Ground-state bootstrap of a chain of quartic oscillators

On the whole of ℝ⁴, with ħ = 1, H = 0.5p_x² + 0.5p_y² + 0.5p_z² + 0.125p_w² + V and
  V = (x² + y² + z² + w²) + 0.1(x⁴ + y⁴ + z⁴ + w⁴) + 0.5(xy + yz + zw).
Bound the ground energy E₀ on both sides.

Bounds, including derived ones, are rounded outwards (lower ones down, upper ones up). Widths and growth factors come from the printed numbers, and keep two significant digits.

Expanded, V = 0.1x⁴ + 0.1y⁴ + 0.1z⁴ + 0.1w⁴ + x² + 0.5xy + y² + 0.5yz + z² + 0.5zw + w². The ground state is invariant under (x, y, z, w) → (−x, −y, −z, −w). The partial derivatives of V are
  V_x = 0.4x³ + 2x + 0.5y
  V_y = 0.4y³ + 0.5x + 2y + 0.5z
  V_z = 0.4z³ + 0.5y + 2z + 0.5w
  V_w = 0.4w³ + 0.5z + 2w
Stationarity, ⟨[H, O]⟩ = 0, gives
  O = xp_x: ⟨p_x²⟩ = 0.4⟨x⁴⟩ + 2⟨x²⟩ + 0.5⟨xy⟩
  O = yp_y: ⟨p_y²⟩ = 0.4⟨y⁴⟩ + 0.5⟨xy⟩ + 2⟨y²⟩ + 0.5⟨yz⟩
  O = zp_z: ⟨p_z²⟩ = 0.4⟨z⁴⟩ + 0.5⟨yz⟩ + 2⟨z²⟩ + 0.5⟨zw⟩
  O = wp_w: ⟨p_w²⟩ = 1.6⟨w⁴⟩ + 2⟨zw⟩ + 8⟨w²⟩
  O = xp_y − yp_x: −0.4⟨x³y⟩ + 0.4⟨xy³⟩ + 0.5⟨x²⟩ + 0.5⟨xz⟩ − 0.5⟨y²⟩ = 0
  O = xp_z − zp_x: −0.4⟨x³z⟩ + 0.4⟨xz³⟩ + 0.5⟨xy⟩ + 0.5⟨xw⟩ − 0.5⟨yz⟩ = 0
So E₀ = ⟨ε⟩, with ε = 0.3x⁴ + 0.3y⁴ + 0.3z⁴ + 0.3w⁴ + 2x² + xy + 2y² + yz + 2z² + zw + 2w².

Every state has ⟨O†O⟩ ≥ 0, and the ground state also has ⟨O†[H, O]⟩ ≥ 0, as O cannot lower its energy. For O = ∂_x + W, with a polynomial W, these are ⟨P⟩ ≥ 0 and ⟨N⟩ ≥ 0, where
  P = xV_x + W² − W_x, N = ½V_xx − 2WV_x + 0.5W_x² + 0.5W_y² + 0.5W_z² + 0.125W_w², and likewise in the other variables, with their own ⟨p²⟩ from above as the first term of P.

From below:
  O = ∂_x + 1.5x + 0.17y − 0.01z: P₁ = 0.4x⁴ + 4.25x² + 1.01xy − 0.03xz + 0.0289y² − 0.0034yz + 0.0001z² − 1.5
  O = ∂_y + 0.17x + 1.4y + 0.17z − 0.02w: P₂ = 0.4y⁴ + 0.0289x² + 0.976xy + 0.0578xz − 0.0068xw + 3.96y² + 0.976yz − 0.056yw + 0.0289z² − 0.0068zw + 0.0004w² − 1.4
  O = ∂_z − 0.01x + 0.17y + 1.4z + 0.23w: P₃ = 0.4z⁴ + 0.0001x² − 0.0034xy − 0.028xz − 0.0046xw + 0.0289y² + 0.976yz + 0.0782yw + 3.96z² + 1.144zw + 0.0529w² − 1.4
  O = ∂_w − 0.02y + 0.23z + 2.8w: P₄ = 1.6w⁴ + 0.0004y² − 0.0092yz − 0.112yw + 0.0529z² + 3.288zw + 15.84w² − 2.8
  ε − 0.486P₁ − 0.515P₂ − 0.514P₃ − 0.126P₄ = 0.1056x⁴ + 0.094y⁴ + 0.0944z⁴ + 0.0984w⁴ − 0.0804349x² + 0.0082476xy − 0.000795xz + 0.0058664xw − 0.0683504y² − 0.0014924yz + 0.0027572yw − 0.0570375z² + 0.001198zw − 0.0232366w² + 2.5224
This is 2.478 plus a sum of squares, whose exact Gram matrix has size 11.
Hence E₀ ≥ 2.478.

Give weight 1 to x, y, z and w and weight 2 to each momentum. Both conditions, for all O up to a total weight, and stationarity, for products of two such O, form a semidefinite program in the moments. Its least and greatest ⟨H⟩ bound E₀, and its duals are checked exactly. The width between the bounds is relative to the zero-point energy, E₀ − min V ≈ 2.56.

constraints | free moments | lower | upper | width | seconds
⟨V⟩ with position moments only | 45 | −0.0001 | none | — | 0.03
weight 2, without ⟨O†[H, O]⟩ ≥ 0 | 39 | 2.486 | none | — | 0.04
weight 2 (19 operators) | 39 | 2.486 | 2.654 | 0.066 | 0.06
weight 3 (55 operators) | 143 | 2.561314 | 2.5633 | 7.8×10⁻⁴ | 2

Trial states give E₀ ≤ 2.586 (Hartree product) and E₀ ≤ 2.561377 (15 oscillator states a variable). The bootstrap's upper bound passes the first at weight 3.

With constraints left out at weight 3, each bound's distance from the opposite end of the best interval, [2.561314, 2.561377], grows by the factor in brackets:

restriction | lower | upper
momenta appear in no product | 2.56085 (×8.4) | 2.635 (×37)
no O above weight 2 mixes three variables | 2.561313 (×1.0) | 2.5633 (×1.0)
⟨O†O⟩ only without momenta | 1.75 (×13000) | 2.638 (×39)
no O of weight 3 acts on y | 2.538 (×370) | 2.591 (×15)
no O of weight 3 acts on z | 2.538 (×370) | 2.589 (×14)

The same constraints bound other means. The further columns are uncertified.

mean of | certified at weight 3 | a loose optimum at weight 2, without ⟨O†[H, O]⟩ ≥ 0 | Hartree product state
x² | [0.32875, 0.32965] | 0.35 | 0.32
y² | [0.3340, 0.3352] | 0.36 | 0.32
z² | [0.33300, 0.33400] | 0.36 | 0.32
w² | [0.17214, 0.17234] | 0.18 | 0.17
xy | [−0.03613, −0.03553] | −0.043 | 0 within 10⁻⁴
zw | [−0.02553, −0.02526] | −0.029 | 0 within 10⁻⁴
yw | [0.00451, 0.00478] | 0.0061 | 0 within 10⁻⁴
x⁴ | [0.3173, 0.3244] | 0.12 | 0.31
p_x² | [0.7682, 0.7694] | 0.73 | 0.77

The covariance of x and y is in [−0.03613, −0.03553], so they are anticorrelated. O = −0.01x + 0.02y − 0.07z + w has zero mean, ⟨O[H, O]⟩ ≤ 0.1278 and ⟨O²⟩ ≥ 0.1778, so E₁ − E₀ ≤ 0.719 (diagonalization gives 0.717). The harmonic approximation min V + ½Σω, with min V ≈ 0 and ω ≈ 0.67, 1.14, 1.42, 1.65, gives 2.44, which is provably too low.